Anharmonic zero-point energy of HSbCl

In dimensionless normal coordinates q ∈ ℝ³, without rotational and Coriolis terms, model HSbCl by H = Σωᵢ(pᵢ² + qᵢ²)/2 + V₃ + V₄ + 0.5Σqᵢ⁶, with pᵢ = −i∂ᵢ. In cm⁻¹, ω₁ = 1900 (Sb–H stretch), ω₂ = 624 (bend) and ω₃ = 353 (Sb–Cl stretch), and

V₃ = −185q₁³ + 165q₁q₂² − 29q₁q₂q₃ − 17q₂³ − 15(q₂²q₃ + q₃³),
V₄ = 23q₁⁴ − 76q₁²q₂² − 0.57q₁²q₃² + 8.5q₂⁴ + 1.9q₂²q₃² + 0.9q₃⁴.

These are the leading terms, rounded, of a fit to B3LYP/def2-TZVPP gradients, and the sextic wall is added by hand. Bound the lowest eigenvalue E. All claims are about this model, not about experiment.

Bounds, including any figure marked "at least", are rounded outwards (lower ones down, upper ones up), and the threshold for t is rounded up. Widths and percentages come from the printed numbers.

The wall is needed. Without it, the potential along q = t(1, 1, 0) is 1262t² − 37t³ − 44.5t⁴, negative beyond t = 4.93, so a wave packet moved out there has arbitrarily low energy.

The harmonic ground state has energy 1438.5, plus ¾(23 + 8.5 + 0.9) + ¼(−76 − 0.57 + 1.9) = 5.6325 from V₄ and 2.8125 from the wall. So E ≤ 1446.945. At second order, V₃'s mean slopes lower this by 195²/3800 + 25.5²/1248 + 30²/706 = 11.80, and its three-quantum states by 7.01 (4.50 from q₁³). The result, 1428.14, is no bound.

For polynomials Wᵢ(q), ‖(∂ᵢ + Wᵢ)ψ‖² ≥ 0 says that pᵢ² ≥ ∂ᵢWᵢ − Wᵢ². So E ≥ L if the potential plus Σωᵢ(∂ᵢWᵢ − Wᵢ²)/2 − L is a sum of squares. A semidefinite program finds W and a Gram matrix of size 20, which are then made exact and checked. The slack is the distance from L to the best upper bound, 1428.80, relative to the 18.1 by which the harmonic state lies above that.

terms in Wᵢ | coefficients | L | slack | time
linear | 12 | 884.8 | 3010% | 100 ms
linear, and qᵢ², qᵢ³ | 18 | 1272.6 | 863% | 100 ms
any quadratic (without qᵢ³) | 30 | 1109.7 | 1760% | 100 ms
cubic in qᵢ and one other mode | 48 | 1419.0 | 54% | 200 ms
any cubic | 60 | 1426.3 | 14% | 200 ms

Ritz's method gives E ≤ 1435.39 with up to 2 quanta (10 states), 1428.87 with up to 4 quanta (35 states), 1428.81 with up to 6 quanta (84 states) and 1428.80 with up to 14 quanta (680 states).

The last certificate's largest terms are

W₁ ≈ 0.996q₁ − 0.096q₁² − 0.076 + 0.045q₂² − 0.023q₁q₂²
W₂ ≈ 0.992q₂ + 0.124q₁q₂ − 0.048q₁²q₂ − 0.029 − 0.026q₂²
W₃ ≈ 1.005q₃ − 0.058 − 0.041q₃² − 0.01q₂² − 0.01q₂

To first order, −185q₁³ calls for 3·(−185)/5700 = −0.097 as the coefficient of q₁² in W₁; the optimum has −0.096. The dual program is a relaxation: it minimizes the energy over moments of q that obey just these inequalities. The next table gives the fall in L when one Wᵢ alone is kept linear, and uncertified moments for linear W / cubic W / the best Ritz state.

mode | loss | ⟨q⟩ | ⟨q²⟩ | ⟨q⁴⟩
1 (1900) | 280 | −0.056 / 0.103 / 0.101 | 0.812 / 0.529 / 0.525 | 14.98 / 0.77 / 0.85
2 (624) | 23 | 0.115 / 0.042 / 0.042 | 1.223 / 0.509 / 0.507 | 31.94 / 0.81 / 0.77
3 (353) | 8.4 | 0.013 / 0.083 / 0.081 | 0.524 / 0.505 / 0.501 | 3.16 / 0.76 / 0.75

Of the first row's slack, the second row (one-mode terms) removes 71%, and the fourth (those and pairs of modes) 98.2%. For this model of HSbCl, 1426.3 ≤ E ≤ 1428.80, a width of 0.17% of E. The harmonic value 1438.5 is too high by at least 9.7, and the second-order one is not excluded. With the wall raised from 0.5, the same methods give [1430.3, 1434.7] (width 4.4) at 1.5 and [1442, 1453] (width 11) at 5.

Gaps and ratios use the printed bounds unless stated. Intermediate decimals and uncertified values are each rounded from full precision, but the second-order result uses the printed terms. The final lower bound is the row 'any cubic', and needs its whole certificate, not just the terms printed.